Bounds on the addition energy of a nine-site piece of the triangular lattice in the extended Hubbard model

The sites, with one orbital each, lie on a triangular grid:

   1
 2   3   4   5
       6       7
         8   9

The 11 nearest-neighbour bonds are 1–2–3–4–5, 8–9, 1–3, 3–6, 4–6, 5–7, 6–8 and 7–9. The Hamiltonian is H = −t Σ hᵢⱼ + U Σ nᵢ↑nᵢ↓ + V Σ (nᵢ − 1)(nⱼ − 1), where hᵢⱼ = Σσ (c†ᵢσ cⱼσ + h.c.) hops along a bond. Here t = 1, U = 4 and V = 2 on the bonds, so energies are in units of t.

E(N) is the lowest energy of this finite lattice model with N electrons and any spin. We bound Δ = E(9) + E(7) − 2E(8).

Bounds are rounded outwards (lower ones down, upper ones up). Differences and percentages come from the printed numbers.

The one-electron levels are −2.732, −1.732, −1 (twice), 0.732, 1 (twice), 1.732 and 2, so eight free electrons close a shell below a gap of 1.732. The interaction alone is least for occupations such as 111200110, 111200210 and 111200220, with 7, 8 and 9 electrons.

energy | N = 7 | N = 8 | N = 9 | second difference
free electrons | −11.928 | −12.928 | −12.196 | 1.732
least interaction energy | 0 | 0 | 0 | 0
best determinant found (upper bounds) | −9.332 | −9.283 | −7.107 | 2.127
Lanczos vector (upper bounds) | −10.074 | −10.224 | −8.049 | 2.325

The Lanczos vectors have spins 1/2, 0 and 1/2. To prove Δ > 0, lower bounds on E(7) and E(9) must add up to more than 2×(−10.224) = −20.448. For each N we minimize ⟨H⟩ over moments for which ⟨A†B⟩ is a positive semidefinite matrix and ⟨A†(Σnᵢ − N)⟩ = 0, averaging over the four permutations of the sites that preserve H, and verify the dual solution in interval arithmetic. For N = 7 and 9 every multiplet has a member with total Sᶻ = ½, so that is fixed too. Rung 0 draws A and B from 1, cᵢσ, nᵢ, nᵢ↑nᵢ↓, cᵢ↑cᵢ↓ and the spins Sᵢ, and each later rung adds a family, all together with adjoints, spin-rotated images and i ↔ j.

rung | added | most moments | seconds | E(7) ≥ | E(8) ≥ | E(9) ≥ | Δ ≥ | Δ ≤
0 | – | 224 | 0.2 | −13.567 | −13.929 | −12.005 | −5.124 | 9.735
1 | nᵢ↓cᵢ↑ on the 9 sites | 318 | 0.3 | −13.122 | −13.324 | −11.250 | −3.924 | 8.525
2 | c†c and cc on all 36 pairs (the D, Q and G conditions) | 1980 | 26 | −10.339 | −10.444 | −8.340 | 1.769 | 2.765
3 | Sᶻᵢcⱼ↑ + S⁻ᵢcⱼ↓ on the 11 bonds | 2256 | 30 | −10.338 | −10.443 | −8.339 | 1.771 | 2.763
4 | nᵢcⱼ↑ on the 11 bonds | 2770 | 35 | −10.315 | −10.421 | −8.315 | 1.818 | 2.719
5 | c†ⱼ↓cᵢ↑cᵢ↓ on the 11 bonds | 3492 | 42 | −10.289 | −10.408 | −8.300 | 1.859 | 2.693

Rung 2 is the first to prove Δ > 0. By the last, eight electrons are favoured over both 7 and 9 for every chemical potential between −10.224 + 10.289 = 0.065 and −8.300 + 10.224 = 1.924. From rung 2 on, the interaction provably widens the free gap of 1.732. The last brackets on the three energies are 0.215, 0.184 and 0.251 wide, which makes that on Δ 0.834 wide, or 36% of the trial states' |Δ|.

Rung 4 gives these bounds when it is told less about the sector.

rung 4 with | E(7) ≥ | E(8) ≥ | E(9) ≥ | Δ ≥ | Δ ≤
no condition on Sᶻ | −10.389 | −10.421 | −8.386 | 1.673 | 2.719
only ⟨Σnᵢ⟩ = N | −10.391 | −10.422 | −8.397 | 1.660 | 2.721

These are some of the last rung's uncertified moments, with the symmetry-averaged trial states' in brackets.

moment | N = 7 | N = 8 | N = 9
⟨n₁⟩ | 0.707 (0.736) | 0.805 (0.805) | 1.004 (0.910)
⟨n₃⟩ | 0.831 (0.794) | 0.817 (0.800) | 0.982 (1.150)
⟨n₄⟩ | 0.829 (0.853) | 0.919 (0.920) | 0.967 (0.929)
⟨n₅⟩ | 0.720 (0.659) | 0.943 (0.947) | 1.042 (1.085)
⟨n₇⟩ | 0.829 (0.854) | 0.924 (0.929) | 0.996 (1.000)
Σ⟨nᵢ↑nᵢ↓⟩ | 0.936 (1.002) | 1.378 (1.463) | 1.697 (1.779)

Around other electron numbers, rung 3 gives:

N | E(N) ≥ | E(N) ≤ | Δ ≥ | trial Δ | Δ ≤
4 | −4.098 | −4.026 | – | – | –
5 | −7.154 | −6.974 | 0.485 | 0.935 | 1.295
6 | −9.365 | −8.987 | 0.482 | 0.926 | 1.682
7 | −10.338 | −10.074 | 0.340 | 0.937 | 1.465
8 | −10.443 | −10.224 | 1.771 | 2.325 | 2.763
9 | −8.339 | −8.049 | 0.329 | 1.013 | 1.593
10 | −5.326 | −4.861 | 0.181 | 0.957 | 1.887
11 | −1.202 | −0.716 | 0.073 | 0.980 | 1.952
12 | 3.967 | 4.409 | – | – | –